Seven spin-polarized electrons on Haldane's sphere at 2l = 19 with Coulomb repulsion in graphene's n = 1 level

N = 7 spin-polarized electrons share the 20 orbitals of one Landau level on a sphere, a finite shell with l = 19/2. That is one flux quantum above the value 2l = 3 N − 3 of Laughlin's ν = 1/3 state. With n_m the number of pairs of angular momentum 2l − m (m odd), and Haldane's pseudopotentials V_m as coefficients,
H = 0.5466 n₁ + 0.3354 n₃ + 0.2639 n₅ + 0.2293 n₇ + 0.2086 n₉ + 0.1952 n₁₁ + 0.1863 n₁₃ + 0.1805 n₁₅ + 0.177 n₁₇ + 0.1756 n₁₉.
These are the rounded values for 1/r (in units of e²/εℓ) in graphene's n = 1 level (equal parts of n = 0 and n = 1), with r the chord in magnetic lengths ℓ and radius √9. There is no neutralizing background. Bound the ground-state energy E.

Bounds are rounded outwards (lower ones down, upper ones up), and the certificate's constant down. Gaps come from the printed numbers, and the shares of the excess are rounded to sum to 100%.

The 10 numbers n_m ≥ 0 sum to 21. Spread evenly over the pair states they give 6.353, the mean energy of all 77,520 states. The occupations 10000001111100000001 of the L_z orbitals give E ≤ 5.688. An unrestricted determinant (0.1 s) gives E ≤ 5.556. The best vector in 2,385 occupation states (80 ms) gives E ≤ 5.353. Gaps to the best upper bound are given as shares of the 1.000 gained below that mean.

Minimizing ⟨H⟩ over mean n_m, under conditions that every state obeys, bounds E from below. The rank-k density multipole has the square G_k = 7 + 2 Σ R_k(m) n_m ≥ 0, where the 6j symbol in R_k(m) = 20(−1)^m{19/2 19/2 19−m; 19/2 19/2 k} makes it a polynomial in x = (19 − m)(20 − m)/199.5 − 1: R₁ = x, R₂ = (399 x² + 2 x − 133)/264.
With G₁ alone, the minimum 4.953 has n₅ = 287/72 and n₇ ≈ 17.01, where R₁ ≈ 0.053, −0.218 and G₁ = 0. Dually, with rounded multipliers, every V_m ≥ 0.2571 + 0.1278 R₁, and Σ R_k n_m ≥ −3.5, so E ≥ 21·0.2571 − 3.5·0.1278 ≥ 4.951.
With G₁ and G₂ alone, the minimum 5.185 has n₃ ≈ 0.662, n₅ ≈ 15.77 and n₁₉ ≈ 4.57, where R₂ ≈ −0.301, −0.499, 1.000 and G₁ = G₂ = 0. Dually, again with rounded multipliers, every V_m ≥ 0.2895 + 0.1849 R₁ + 0.0709 R₂, so E ≥ 21·0.2895 − 3.5·0.2558 ≥ 5.184.
With G₁, …, G₃ alone, the minimum 5.249 has n₃ ≈ 2.87, n₅ ≈ 11.88, n₁₃ ≈ 4.13 and n₁₅ ≈ 2.12, where R₃ ≈ −0.439, −0.093, −0.036, −0.465 and G₁ = G₂ = G₃ = 0.
With G₁, …, G₆ alone, the minimum 5.250 has n₃ ≈ 2.91, n₅ ≈ 11.78, n₁₃ ≈ 5.30, n₁₇ ≈ 0.413 and n₁₉ ≈ 0.593, where R₆ ≈ 0.331, −0.277, −0.371, 0.432, 1.000 and G₁ = G₂ = G₃ = G₆ = 0.
Each row gives the bound, and the multipole that its minimum violates most, both from unrounded n_m.
conditions | E ≥ | gap | worst multipole | time
G_k, k ≤ 1 | 4.953 | 40% | G₂ = −12 | <1 ms
G_k, k ≤ 2 | 5.185 | 17% | G₁₁ = −9.9 | <1 ms
G_k, k ≤ 3 | 5.249 | 10% | G₆ = −1.9 | <1 ms
G_k, k ≤ 4 | 5.249 | 10% | G₆ = −1.9 | 1 ms
G_k, k ≤ 5 | 5.249 | 10% | G₆ = −1.9 | 1 ms
G_k, k ≤ 6 | 5.250 | 10% | G₁₁ = −2.4 | 1 ms
G_k, k ≤ 8 | 5.250 | 10% | G₁₁ = −2.4 | 2 ms
G_k, k ≤ 10 | 5.250 | 10% | G₁₁ = −2.4 | 2 ms
G_k, k ≤ 12 | 5.251 | 10% | G₁₃ = −0.79 | 2 ms
G_k, k ≤ 16 | 5.252 | 10% | all ≥ 0 | 3 ms
Onsager's choice, subtracting the potential's own multipole expansion, gives 4.951 (gap 40%).

A rounded certificate for the full linear program subtracts
0.096 G₁ + 0.043 G₂ + 0.011 G₃ + 0.001 G₁₁ + 0.002 G₁₂ + 0.001 G₁₃
from H, leaving the constant −1.07800 and pair energies ≥ 0.30105. So E ≥ 21·0.30105 − 1.07800 ≥ 5.244. The best trial state's excess of 0.109 over that sits, by unrounded values, in G₃ (30%), G₂ (28%), G₁ (14%), G₁₂ (6%), n₃ (6%) and G₁₃ (4%), with the other 12% in smaller terms. The unrounded certificate, which isn't printed, proves the stronger 5.252.

For cubic O, O†O + OO† has no three-body part, so it constrains the n_m too. Its positivity for O = a†a†a† (T1: 24 blocks up to 3×3, 40 ms) leaves the bound as it is. Adding O = a†a†a (T2: 28 blocks up to 10×10, 0.1 s) gives 5.310 (gap 4.3%). In all, 5.310 ≤ E ≤ 5.353, with the lower bound from the run with T2, whose own certificate isn't printed.

The mean n_m at each optimum, and the structure factor from all the unrounded n_m (uncertified):
m | x | spread evenly | linear program | + T1, T2 | best trial
1 | 0.71 | 4.09 | 0 | 0.00 | 0.03
3 | 0.36 | 3.65 | 3.03 | 5.36 | 6.19
5 | 0.05 | 3.21 | 11.33 | 5.68 | 4.41
7 | −0.22 | 2.76 | 0.41 | 2.92 | 2.66
9 | −0.45 | 2.32 | 0 | 1.78 | 2.13
11 | −0.64 | 1.88 | 0.94 | 1.29 | 1.95
13 | −0.79 | 1.44 | 2.44 | 1.61 | 1.67
15 | −0.90 | 0.99 | 2.57 | 1.20 | 1.19
17 | −0.97 | 0.55 | 0.12 | 1.01 | 0.65
19 | −1.00 | 0.11 | 0.15 | 0.15 | 0.13
G_k/7 for k = 1, …, 12, linear program: 0, 0, 0, 2.04, 2.04, 0, 0.64, 1.19, 1.63, 0.97, 0, 0.
+ T1, T2: 0.00, 0.05, 0.31, 1.59, 1.40, 1.08, 0.94, 0.88, 0.76, 0.62, 0.47, 0.38.
Best trial: 0.02, 0.10, 0.42, 1.23, 1.54, 1.26, 0.99, 0.77, 0.61, 0.51, 0.48, 0.50.

Adding ⟨H⟩ ≤ 5.353 and extremizing each quantity proves that every ground state has ⟨n₁⟩ ≤ 0.42, 4.13 ≤ ⟨n₃⟩ ≤ 7.04, 4.64 ≤ ⟨G₅⟩ ≤ 16.16 and G₁ ≤ 0.467. As L(L + 1) = 99.75 G₁, its angular momentum is L ≤ 11/2, out of a possible 91/2.